Cutting an open sawtooth chain of 5 triangles into fragments: lower bounds in the Hubbard model

The 11 sites have one orbital each, and the 15 bonds are 1–2–3–4–5–6, 1–7, 2–7, 2–8, 3–8, 3–9, 4–9, 4–10, 5–10, 5–11 and 6–11. The Hamiltonian is H = −t Σ hᵢⱼ + U Σ nᵢ↑nᵢ↓, where hᵢⱼ = Σσ (c†ᵢσ cⱼσ + h.c.) hops along a bond. Here t = 1 and U = 3, so energies are in units of t.

We bound E₀, the lowest energy of this finite lattice model with 11 electrons, using interacting pieces of at most five sites.

Bounds are rounded outwards (lower ones down, upper ones up), unless marked “about”. Gaps and percentages come from the printed numbers.

From above, the best determinant found gives −7.258 and a Lanczos vector of spin 1/2 over 213,444 determinants gives E₀ ≤ −8.440, with a hopping energy of −13.7. For a lower bound, put xᵢ = nᵢ − 1 and qᵢ = xᵢ²/2. Since Σxᵢ = 0, the on-site terms equal 3Σqᵢ, and any multiple μΣxᵢ can be subtracted. If H is cut into pieces, E₀ is at least the sum of their lowest eigenvalues, each taken over all electron numbers N and spins S (Anderson's bound).

Start with the triangles. Each term is shared equally among those of the five pieces that contain it. Here μ = 0.6. Like pieces share a row.

piece | how many | N, S | energy ≥
−(h₁₂ + h₁₇ + h₂₇) + 3(q₁ + q₇) + 1.5q₂ − 0.6(x₁ + x₇) − 0.3x₂ | 2 | 3, 1/2 | −1.840
−(h₂₃ + h₂₈ + h₃₈) + 1.5(q₂ + q₃) + 3q₈ − 0.3(x₂ + x₃) − 0.6x₈ | 3 | 2, 0 | −2.118

So E₀ ≥ −2×1.840 − 3×2.118 = −10.034. The pieces' ground states disagree: ⟨q₂⟩ is 0.186 in {1, 2, 7} but 0.258 in {2, 3, 8} (the symmetry-averaged trial state has 0.188). Moving a little of a term to the piece where it contributes the higher energy raises the sum.

The next table tunes the shares, then adds a free-electron piece that spans the whole graph (its minimum is −Σ|one-electron levels|), and then lets overlapping pieces trade terms Sᵢ·Sⱼ, xᵢxⱼ and longer hops that cancel in the sum. Each entry has its own tuned μ. A piece that lies inside a larger one is dropped.

pieces | how many | sites in each | equal | tuned | free piece | trades | gap/hopping energy | seconds
bonds | 15 | 2 | −22.903 | −22.864 | −13.672 | −13.672 | 38% | 1.2
stars (a site and its neighbours) | 4 | 5 | −9.156 | −8.708 | −8.708 | −8.659 | 1.6% | 1.9
connected triples | 21 | 3 | −14.638 | −9.719 | −9.418 | −9.418 | 7.1% | 1.8
triangles | 5 | 3 | −9.864 | −9.842 | −9.418 | −9.418 | 7.1% | 0.4
connected sets of four | 28 | 4 | −14.337 | −9.145 | −9.145 | −9.037 | 4.4% | 5.0

For the stars, the three steps remove 63%, 0% and 7% of the equal shares' gap. Without the free piece, the tuned bonds do worse than simply dropping U, which gives about −15.20.

Here is a whole certificate on the stars, with the shares from the column “trades” rounded. Here μ = 0.77. Copies are images under the symmetries of H. A piece's slack is its mean in the symmetry-averaged trial state less its bound.

piece | copies | N, S | energy ≥ | slack
−0.98(h₁₂ + h₂₇) − 0.03(h₁₃ + h₃₇) − h₁₇ − 0.55h₂₃ − 0.71h₂₈ − 0.46h₃₈ + 3(q₁ + q₇) + 2.64q₂ + 0.16q₃ + 1.63q₈ − 0.77(x₁ + x₇) − 0.65x₂ − 0.32x₃ − 0.5x₈ − 0.22x₂x₃ + 0.01x₂x₈ − 0.41x₃x₈ + 0.05S₂·S₃ − 0.03S₂·S₈ + 0.13S₃·S₈ | 2 | 5, 1/2 | −2.642 | 0.034
−0.38(h₂₃ + h₄₉) − 0.05h₂₄ − 0.29h₂₈ − 0.03h₂₉ − 0.45h₃₄ − 0.5h₃₈ − 0.59h₃₉ − 0.04h₄₈ + 0.36q₂ + 2.53q₃ + 0.31q₄ + 1.37q₈ + 1.5q₉ − 0.15x₂ − 0.3x₃ − 0.24x₄ − 0.27x₈ − 0.39x₉ + 0.22x₂x₃ − 0.01x₂x₈ + 0.41x₃x₈ + 0.2x₃x₉ − 0.2x₄x₉ − 0.05S₂·S₃ + 0.03S₂·S₈ − 0.13S₃·S₈ − 0.08S₃·S₉ + 0.08S₄·S₉ | 2 | 5, 1/2 | −1.423 | 0.055
−0.02(h₁₂ + h₂₇ + h₅₆ + h₅,₁₁) + 0.03(h₁₃ + h₂₉ + h₃₇ + h₄₆ + h₄,₁₁ + h₅₉) − 0.07(h₂₃ + h₄₅) + 0.05(h₂₄ + h₃₅) − 0.1h₃₄ − 0.04(h₃₈ + h₄,₁₀) − 0.03(h₃₉ + h₄₉) + 0.04(h₃,₁₀ + h₄₈) + 0.03(x₂ + x₅) + 0.09(x₃ + x₄) + 0.01x₉ | 1 | free | −0.560 | 0.071

So E₀ ≥ −2×2.642 − 2×1.423 − 0.560 = −8.690. The slacks of all copies add up to 0.249, which is this certificate's gap up to rounding, and 44% of that lies in the piece on {2, 3, 4, 8, 9} and its image. The best entry in the table of all the cuts gives −8.659 ≤ E₀ ≤ −8.440.